Two strictly correlated electrons in a triple dot

In continuous three-dimensional space, the density ρ is a sum of normalized Gaussians ∝ exp(−a|r − R|²) with centres R on the z axis: weight 1 with a = 1 at z = 0, weight 0.5 with a = 4 at z = 1.5 and weight 0.5 with a = 2 at z = 3.5. At distance d the two electrons repel with 1/d. V is the least mean repulsion of any plan, a joint distribution of their positions with density ρ.

Bounds on V are rounded outwards (lower ones down, upper ones up). Percentages come from the printed numbers.

Let s be the distance from the z axis. Each electron has ⟨z⟩ = 1.25, a variance of 2.41 in z, and ⟨s²⟩ = 0.688. The mean d² is at most 4(2.41 + 0.688), which would need a fixed centre of mass. As 1/d is falling and convex in d², V ≥ 0.284, which misses by 14% of V (in percentages, the best upper bound below stands for V). Independent electrons would repel by 0.661 (uncertified).

Putting them on opposite sides of the axis keeps ρ and maximizes d² = (z − z′)² + (s + s′)², which leaves a transport problem in the half-plane of (z, s). On a mesh, a plan that pairs cells gives an upper bound. A bilinear Kantorovich potential with u(r) + u(r′) ≤ 1/d everywhere gives V ≥ ∫ρu. Both allow for the curvature of 1/d, at most 2/d³, inside the cells, and for the density beyond the mesh.
cells | V ≥ | V ≤ | gap/V | time
18×6 | 0.295 | 0.334 | 12% | 0.2 s
30×10 | 0.3220 | 0.3308 | 2.7% | 0.3 s
48×16 | 0.32706 | 0.32965 | 0.79% | 3 s
72×24 | 0.32833 | 0.32931 | 0.30% | 26 s
108×36 | 0.32874 | 0.32916 | 0.13% | 220 s

Moving the dots, with their shapes fixed (72×24 cells):
centres | V ≥ | V ≤
0, 0.375, 0.875 | 0.5227 | 0.5249
0, 0.75, 1.75 | 0.4513 | 0.4530
0, 2.25, 5.25 | 0.2522 | 0.2530

The rest is uncertified, from the finest mesh. For an electron at a given z, the table has the density per unit length, the mean number to its left, its partner's mean position and distance, u on and off the axis, and half the Hartree potential on the axis, which an independent partner would give. Only the potentials' slopes are comparable.
z | per length | number to the left | partner's z | distance | u, s = 0 | u, s = 0.7 | ½v_H
−1 | 0.21 | 0.08 | 1.5 | 2.8 | 0.103 | 0.087 | 0.58
−0.5 | 0.44 | 0.24 | 1.9 | 2.8 | 0.166 | 0.150 | 0.71
0 | 0.56 | 0.50 | 2.6 | 3.2 | 0.207 | 0.197 | 0.80
0.5 | 0.45 | 0.76 | 2.9 | 3.2 | 0.248 | 0.235 | 0.85
1 | 0.42 | 0.96 | 2.9 | 3.1 | 0.293 | 0.273 | 0.94
1.5 | 0.62 | 1.23 | −0.6 | 2.7 | 0.291 | 0.247 | 1.01
2 | 0.22 | 1.46 | −0.4 | 2.7 | 0.227 | 0.195 | 0.84
2.5 | 0.07 | 1.51 | −0.2 | 3.1 | 0.166 | 0.146 | 0.69
3 | 0.24 | 1.58 | −0.04 | 3.4 | 0.119 | 0.104 | 0.67
3.5 | 0.40 | 1.75 | 0.3 | 3.5 | 0.078 | 0.067 | 0.67
4 | 0.24 | 1.92 | 0.8 | 3.3 | 0.037 | 0.026 | 0.57

The plan has a correlation coefficient of −0.49 along the axis and −0.79 across it. Its mean d² is 9.61, against the limit of 12.4, and d has mean 3.08 and spread 0.35. With 0.86 electrons below z = 0.75, both lie on one side of it with probability 0.14; the least possible is 0.14, and independence gives 0.51.